Is the CCSD density matrix that of any state? Formyl chloride (CHOCl) with C–O at 1.7 Å, (8e, 8o)

The model geometry is planar Cs, with these bond lengths in Å: C–Cl 1.77; C–O 1.18; C–H 1.11. Angles: O–C–Cl 124°, H–C–Cl 110°. From there C–O is set to 1.7 Å, the pieces moving rigidly. H is the Coulomb Hamiltonian of 8 electrons in the 8 natural orbitals of a ¹A′ CASSCF/def2-SVP solution, with 12 inner orbitals (10 a′, 2 a″) kept full. This finite model is defined by its integrals in double precision, and its lower bounds say nothing about the continuum.

Orbitals (Cs labels; main atomic weights):
1 (a′): σ(C–H); H 1s 38%, C 2s 36%
2 (a′): σ(C–Cl); Cl 3p 56%, C 2p 34%
3 (a′): σ(C–O); O 2p 58%, C 2p 29%
4 (a″): π(C–O); O 2p 63%, C 2p 37%
5 (a″): π*(C–O); C 2p 58%, O 2p 37%
6 (a′): σ*(C–O); O 2p 40%, C 2p 28%, C 2s 23%
7 (a′): σ*(C–Cl); C 2p 43%, Cl 3p 36%
8 (a′): σ*(C–H); H 1s 55%, C 2p 29%

The determinant Φ with occupations |22220000⟩ lies at −572.3235 hartree. E is H's lowest singlet eigenvalue, in millihartree (mEh) from there, and −E will be called the correlation energy. Which positivity conditions do the CCSD moments break, and does that take the CCSD energy below E?

Energy bounds are rounded outwards (lower ones down, upper ones up), and the Hartree–Fock, MP2, CCSD and CCSD(T) energies towards E. The bounds' gaps, and the percentages that follow, come from the printed numbers.

⟨H⟩ is linear in the one- and two-electron density matrices (the moments), so its minimum under conditions that every state obeys is a lower bound, here certified in interval arithmetic. The minimizing moments are called the optimum. With annihilators a, occupations n = a†a and their total N, ⟨B†B⟩ ≥ 0 for any linear combination B of monomials aa (D), a†a† (Q) or a†a (G). For aaa (T1) or a†aa (T2), the three-electron terms cancel in ⟨B†B + BB†⟩ ≥ 0. The moments are spin-invariant, and obey the sum rules ⟨X(N − 8)⟩ = ⟨XS_z⟩ = 0 for X = 1 or a†a.

Full CI (924 ¹A′ functions) gives a state Ψ with the leading weights |22220000⟩ 0.809, |22202000⟩ 0.094, |22111100⟩ 0.034, |22020200⟩ 0.020, |20220020⟩ 0.0081, |22002200⟩ 0.0079. Ψ proves E ≤ −209.11 and is numerically exact, so a lower bound's gap to that is its own slack. MP2, CCSD (iterated from the CISD amplitudes) and CCSD(T) are floating-point values for the same H, on the restricted Hartree–Fock solution that Φ relaxes to. Its HOMO–LUMO gap is 0.48 hartree. In mEh from Φ, it lies at −14.29, MP2 at −148.96, CCSD at −198.41 and CCSD(T) at −211.05.

The CCSD moments are symmetrized matrix elements between its left (Λ) and right states. They obey the sum rules and give its energy, but since the two states differ, squares need not be positive. Like the optima, they are uncertified. In this selection, n with no arrow counts both spins, and S is an orbital's spin.
rounded mean of | Ψ | CCSD | DQG+T1+T2 | DQG
n₁ | 1.978 | 1.979 | 1.977 | 1.967
n₂ | 1.967 | 1.969 | 1.967 | 1.960
n₃ | 1.899 | 1.911 | 1.893 | 1.886
n₄ | 1.745 | 1.801 | 1.748 | 1.736
n₅ | 0.256 | 0.199 | 0.252 | 0.260
n₆ | 0.104 | 0.093 | 0.111 | 0.122
n₇ | 0.030 | 0.029 | 0.031 | 0.040
n₈ | 0.021 | 0.020 | 0.022 | 0.030
a†₅↑a†₅↓a₄↓a₄↑ | −0.296 | −0.262 | −0.292 | −0.298
a†₆↑a†₆↓a₃↓a₃↑ | −0.158 | −0.152 | −0.164 | −0.173
a†₇↑a†₇↓a₂↓a₂↑ | −0.099 | −0.098 | −0.099 | −0.110
S₅·S₆ | −0.021 | −0.024 | −0.022 | −0.023
S₃·S₄ | −0.021 | −0.024 | −0.022 | −0.028

An eigenvalue is the least value of a condition's mean square over B with coefficients of norm 1. For the CCSD moments:
condition | eigenvalue | its operator B
D | −0.0022 | 0.76 a₅↓a₅↑ − 0.59 a₆↓a₆↑ + 0.21 a₄↓a₄↑ + …
Q | −0.0022 | 0.74 a†₄↑a†₄↓ − 0.61 a†₃↑a†₃↓ + 0.21 a†₅↑a†₅↓ + …
G | −0.0039 | 0.56 a†₃↑a₆↑ + 0.56 a†₃↓a₆↓ − 0.41 a†₄↑a₅↑ − 0.41 a†₄↓a₅↓ + …
T1 | −0.0021 | 0.56 a₆↑a₅↑a₄↓ + 0.56 a₅↓a₅↑a₃↑ − 0.51 a₆↑a₅↓a₄↑ − 0.19 a₆↓a₆↑a₃↑ + 0.13 a₅↑a₄↑a₃↓ + …
T2 | −0.0062 | 0.44 n₅↑a₄↑ + 0.39 n₅↓a₄↑ − 0.30 a†₄↓a₅↓a₅↑ − 0.26 a†₄↓a₅↓a₄↑ + 0.25 a†₃↑a₆↑a₄↑ + …

CCSD violates D, for example on orbitals 3 [σ(C–O)], 5 [π*(C–O)] and 6 [σ*(C–O)]. Take B₁ = a₃↓a₃↑, B₂ = a₅↓a₅↑ and B₃ = a₆↓a₆↑.
rounded mean of | Ψ | CCSD
B₁†B₁ = n₃↑n₃↓ | 0.9296 | 0.9350
B₂†B₂ = n₅↑n₅↓ | 0.1075 | 0.0779
B₃†B₃ = n₆↑n₆↓ | 0.0302 | 0.0248
B₁†B₂ = a†₃↑a†₃↓a₅↓a₅↑ | −0.0229 | −0.0242
B₁†B₃ = a†₃↑a†₃↓a₆↓a₆↑ | −0.1584 | −0.1516
B₂†B₃ = a†₅↑a†₅↓a₆↓a₆↑ | 0.0129 | 0.0143
For B = B₁ − B₂ + 6B₃, the last column gives ⟨B†B⟩ = 0.9350 + 0.0779 + 36×0.0248 + 2×0.0242 − 12×0.1516 − 12×0.0143 = −0.0367, against 0.1145 in Ψ.

CCSD violates Q, for example on orbitals 3 [σ(C–O)], 4 [π(C–O)] and 5 [π*(C–O)]. Take B₁ = a†₅↑a†₅↓, B₂ = a†₄↑a†₄↓ and B₃ = a†₃↑a†₃↓.
rounded mean of | Ψ | CCSD
B₁†B₁ = (1−n₅↑)(1−n₅↓) = 1 − n₅↑ − n₅↓ + n₅↑n₅↓ | 0.8520 | 0.8793
B₂†B₂ = (1−n₄↑)(1−n₄↓) = 1 − n₄↑ − n₄↓ + n₄↑n₄↓ | 0.1074 | 0.0780
B₃†B₃ = (1−n₃↑)(1−n₃↓) = 1 − n₃↑ − n₃↓ + n₃↑n₃↓ | 0.0301 | 0.0245
B₁†B₂ = a₅↓a₅↑a†₄↑a†₄↓ = a†₄↑a†₄↓a₅↓a₅↑ | −0.2955 | −0.2621
B₁†B₃ = a₅↓a₅↑a†₃↑a†₃↓ = a†₃↑a†₃↓a₅↓a₅↑ | −0.0229 | −0.0242
B₂†B₃ = a₄↓a₄↑a†₃↑a†₃↓ = a†₃↑a†₃↓a₄↓a₄↑ | 0.0112 | 0.0127
For B = 2B₁ + 7B₂ − 2B₃, the last column gives ⟨B†B⟩ = 4×0.8793 + 49×0.0780 + 4×0.0245 − 28×0.2621 + 8×0.0242 − 28×0.0127 = −0.0636, against 0.3866 in Ψ.

CCSD violates G, for example on orbitals 3 [σ(C–O)], 4 [π(C–O)], 5 [π*(C–O)] and 6 [σ*(C–O)]. Take B₁ = a†₆↑a₃↓, B₂ = a†₄↑a₅↓ and B₃ = a†₃↑a₆↓.
rounded mean of | Ψ | CCSD
B₁†B₁ = n₃↓(1−n₆↑) = n₃↓ − n₃↓n₆↑ | 0.9317 | 0.9378
B₂†B₂ = (1−n₄↑)n₅↓ = n₅↓ − n₄↑n₅↓ | 0.1121 | 0.0830
B₃†B₃ = (1−n₃↑)n₆↓ = n₆↓ − n₃↑n₆↓ | 0.0337 | 0.0288
B₁†B₂ = a†₃↓a₆↑a†₄↑a₅↓ = −a†₃↓a†₄↑a₆↑a₅↓ | 0.0661 | 0.0696
B₁†B₃ = a†₃↓a₆↑a†₃↑a₆↓ = −a†₃↑a†₃↓a₆↓a₆↑ | 0.1584 | 0.1516
B₂†B₃ = a†₅↓a₄↑a†₃↑a₆↓ = −a†₃↑a†₅↓a₆↓a₄↑ | 0.0301 | 0.0312
For B = B₁ + 2B₂ − 7B₃, the last column gives ⟨B†B⟩ = 0.9378 + 4×0.0830 + 49×0.0288 + 4×0.0696 − 14×0.1516 − 28×0.0312 = −0.0366, against 0.2354 in Ψ.

CCSD violates T1, for example on orbitals 3 [σ(C–O)], 4 [π(C–O)], 5 [π*(C–O)] and 6 [σ*(C–O)]. Take B₁ = a₄↓a₄↑a₃↑, B₂ = a₆↑a₅↓a₅↑, B₃ = a₅↓a₅↑a₃↑ and B₄ = a₆↑a₅↓a₄↑, with {B₁†, B₂} = 0 (braces are anticommutators).
rounded mean of | Ψ | CCSD
{B₁†, B₁} = n₃↑n₄↑n₄↓ + (1−n₃↑)(1−n₄↑)(1−n₄↓) = 1 − n₃↑ − n₄↑ − n₄↓ + n₃↑n₄↑ + n₃↑n₄↓ + n₄↑n₄↓ | 0.83858 | 0.85307
{B₂†, B₂} = n₅↑n₅↓n₆↑ + (1−n₅↑)(1−n₅↓)(1−n₆↑) | 0.83761 | 0.85205
{B₃†, B₃} = n₃↑n₅↑n₅↓ + (1−n₃↑)(1−n₅↑)(1−n₅↓) | 0.11994 | 0.10252
{B₄†, B₄} = n₄↑n₅↓n₆↑ + (1−n₄↑)(1−n₅↓)(1−n₆↑) | 0.02415 | 0.02594
{B₁†, B₃} = [n₃↑ + (1−n₃↑)]a†₄↑a†₄↓a₅↓a₅↑ = a†₄↑a†₄↓a₅↓a₅↑ | −0.29550 | −0.26210
{B₁†, B₄} = −[n₄↑ + (1−n₄↑)]a†₃↑a†₄↓a₆↑a₅↓ = −a†₃↑a†₄↓a₆↑a₅↓ | −0.10734 | −0.10513
{B₂†, B₃} = [n₅↑n₅↓ − (1−n₅↑)(1−n₅↓)]a†₆↑a₃↑ = −(1 − n₅↑ − n₅↓)a†₆↑a₃↑ | 0.01216 | −0.00932
{B₂†, B₄} = [n₅↓n₆↑ − (1−n₅↓)(1−n₆↑)]a†₅↑a₄↑ = −(1 − n₅↓ − n₆↑)a†₅↑a₄↑ | 0.01064 | 0.02474
{B₃†, B₄} = −[n₅↓ + (1−n₅↓)]a†₃↑a†₅↑a₆↑a₄↑ = −a†₃↑a†₅↑a₆↑a₄↑ | 0.04906 | 0.04858
For B = 3B₁ + B₂ + 19B₃ − 25B₄, the last column gives ⟨B†B + BB†⟩ = 9×0.85307 + 0.85205 + 361×0.10252 + 625×0.02594 − 114×0.26210 + 150×0.10513 − 38×0.00932 − 50×0.02474 − 950×0.04858 = −0.10016, against 2.51400 in Ψ.

The lower bounds L are:
conditions | L | gap over −E | seconds
DQ | −1108.86 | 430% | 0.2
DQG | −235.18 | 12% | 0.2
DQG+T1 | −218.88 | 4.7% | 0.6
DQG+T1+T2 | −211.39 | 1.1% | 5.2
Each comes with an identity ⟨H⟩ − L = a sum of squares, which holds for any moments that obey the sum rules. Split by condition, the certificates found give, in mEh:
certificate | moments | D | Q | G | T1 | T2 | rounding | ⟨H⟩ − L
DQ | Ψ | 382.37 | 517.37 | – | – | – | 0.01 | 899.75
DQ | CCSD | 380.47 | 529.99 | – | – | – | −0.01 | 910.45
DQG | Ψ | 2.49 | 3.56 | 20.01 | – | – | 0.01 | 26.07
DQG | CCSD | 2.47 | 3.77 | 30.54 | – | – | −0.01 | 36.77
DQG+T1 | Ψ | 0.71 | 0.79 | 3.94 | 4.32 | – | 0.01 | 9.77
DQG+T1 | CCSD | 0.47 | 0.84 | 14.70 | 4.47 | – | −0.01 | 20.47
DQG+T1+T2 | Ψ | 0.01 | 0.02 | 1.04 | 0.00 | 1.20 | 0.01 | 2.28
DQG+T1+T2 | CCSD | 0.04 | 0.05 | 6.20 | 0.00 | 6.70 | −0.01 | 12.98

CCSD is at least 10.70 mEh above E (about 5.1% of −E), although no state has its moments. CCSD(T) lies within the last pair of printed bounds, which do not say on which side of E it is. MP2 is at least 60.15 mEh above E (about 29% of −E).